Two-sided bounds on the detachment energies of AlSe⁻

AlSe⁻ has a bond of 2.25 Å, with z pointing from Al to Se. Ĥ is the Coulomb Hamiltonian of 10 electrons (38 more are frozen) in 8 orbitals: 10σ² 11σ² 5π⁴ 12σ² of Hartree–Fock (RHF) in aug-cc-pVDZ, and the span of their 3 most occupied MP2 natural virtuals. Its rounded integrals define a finite-basis problem, not the continuum one. Energies are in eV, with totals counted from E(RHF) = −2641.821 Eh. The Fock levels are 10σ −17.19 (90% on Se), 11σ −6.89, 5π −3.51 (90% on Se), 12σ −2.80 (65% on Al), 6π 9.28 and 13σ 14.56 (66% on Al). Percentages are uncertified weights of orbitals on atoms and, below, of vectors in excitations i → a of the RHF determinant (only the largest are listed).

ψ is the lowest of 328 ¹A₁ states (in C₂v). Bound the vertical detachment energies I₁ ≤ I₂ ≤ …, counted within each symmetry, to ²A₁ and ²B₂ states of AlSe in the same orbitals, with trial spaces of up to n + 1 holes and n particles (1h, 2h1p, …) and sharp floors under higher levels. Bounds are rounded outwards. Widths are taken from the printed bounds; other table entries, intermediate steps and diagnostics use unrounded values.

As exceptions, the intervals for I + ε and comparisons between bounds come from the printed numbers. In the tables, the Ritz value θ₁ is an upper bound, and so is rounded up.

A converged Temple bound fixes ψ's energy at −1.2429. Counted from there, Ritz values θ_j are upper bounds on I_j. Let W be the Gram matrix of their residuals, with W₁₁ = σ₁². Let β_m be level m + 1, rounded down after an untimed diagonalization and proved by a Cholesky factorization, so that I_(m+1) ≥ β_m. If θ_m < β_m, the eigenvalues of the m×m matrix θ_j δ_jk − W_jk/√((β_m − θ_j)(β_m − θ_k)) are lower bounds on I₁ to I_m (Lehmann; Temple for m = 1).

²A₁ has 616 states, beginning with 93% 12σ hole, 76% 11σ hole, 90% 5π 12σ → 6π and 83% 5π 12σ → 6π, and β₁ = 5.95, β₂ = 8.00 and β₃ = 8.18. The bare 12σ hole has θ = 2.802 + 1.243, and 27% of its variance is from 2h1p terms; its largest part is 24% 5π² 12σ → 6π². At 3h2p, θ₁ = 2.566, θ₂ = 6.149, W₁₁ = 3.653, W₂₂ = 5.841 and |W₁₂| = 0.4565. Temple gives I₁ ≥ 2.566 − 3.653/(5.95 − 2.566) ≈ 1.48. For m = 2 the diagonal is 2.566 − 3.653/5.434 = 1.89 and 6.149 − 5.841/1.851 = 2.99, and the coupling 0.4565/√(5.434×1.851) = 0.144, so I₁ ≥ 1.87 and I₂ ≥ 3.01.
space | size | ms | θ₁ | σ₁ | I₁ ≥ (m = 1) | I₁ ≥ (m = 2) | I₁ ≥ (m = 3) | I₂ without β₁
1h | 3 | 2 | 4.05 | 6.21 | −16.23 | – | – | ≤ 8.14
2h1p | 26 | 1 | 3.49 | 5.09 | −7.04 | −12.27 | – | [−1.00, 6.79]
3h2p | 129 | 2 | 2.57 | 1.91 | 1.48 | 1.87 | – | [3.01, 6.15]
4h3p | 334 | 7 | 2.52 | 1.35 | 1.98 | 2.15 | 2.16 | [5.29, 5.99]
5h4p | 528 | 32 | 2.477 | 0.276 | 2.454 | 2.462 | 2.463 | [5.914, 5.958]
6h5p | 602 | 44 | 2.4757 | 0.135 | 2.4703 | 2.4723 | 2.4724 | [5.9477, 5.9557]
At 5h4p, m = 3 is 1.6 times as tight as Temple.

²B₂ has 588 states, beginning with 92% 5π hole, 86% 12σ² → 6π, 87% 5π² → 6π and 89% 5π² → 6π, and β₁ = 8.47, β₂ = 9.94 and β₃ = 10.79. The bare 5π hole has θ = 3.515 + 1.243, and 32% of its variance is from 2h1p terms; its largest part is 15% 5π² → 6π. At 3h2p, Temple gives I₁ ≥ 3.325 − 2.124²/(8.47 − 3.325) ≈ 2.44.
space | size | ms | θ₁ | σ₁ | I₁ ≥ (m = 1) | I₁ ≥ (m = 2) | I₁ ≥ (m = 3)
1h | 1 | 0.9 | 4.76 | 6.13 | −5.36 | – | –
2h1p | 20 | 1 | 3.96 | 4.36 | −0.27 | −50.22 | –
3h2p | 117 | 2 | 3.33 | 2.12 | 2.44 | −4.13 | −6.12
4h3p | 320 | 11 | 3.225 | 0.714 | 3.127 | 3.148 | 3.155
5h4p | 506 | 31 | 3.2145 | 0.269 | 3.2007 | 3.2037 | 3.2049
6h5p | 578 | 41 | 3.2134 | 0.0463 | 3.2129 | 3.2130 | 3.2130
At 5h4p, m = 3 is 1.4 times as tight as Temple. At 3h2p, m = 3 is 11 times looser than Temple.

The best bounds, including those from β, compare with Koopmans' theorem (ε is the Fock level, as rounded) as follows, for the distinct tabulated levels enclosed to within 2 eV:
state | largest part | I | width/I | Koopmans' −ε | I + ε
1 ²A₁ | 93% 12σ hole | [2.4724, 2.4757] | 0.13% | 2.80 | [−0.3276, −0.3243]
1 ²B₂ | 92% 5π hole | [3.2130, 3.2134] | 0.012% | 3.51 | [−0.2970, −0.2966]
2 ²A₁ | 76% 11σ hole | [5.95, 5.9557] | 0.096% | 6.89 | [−0.9400, −0.9343]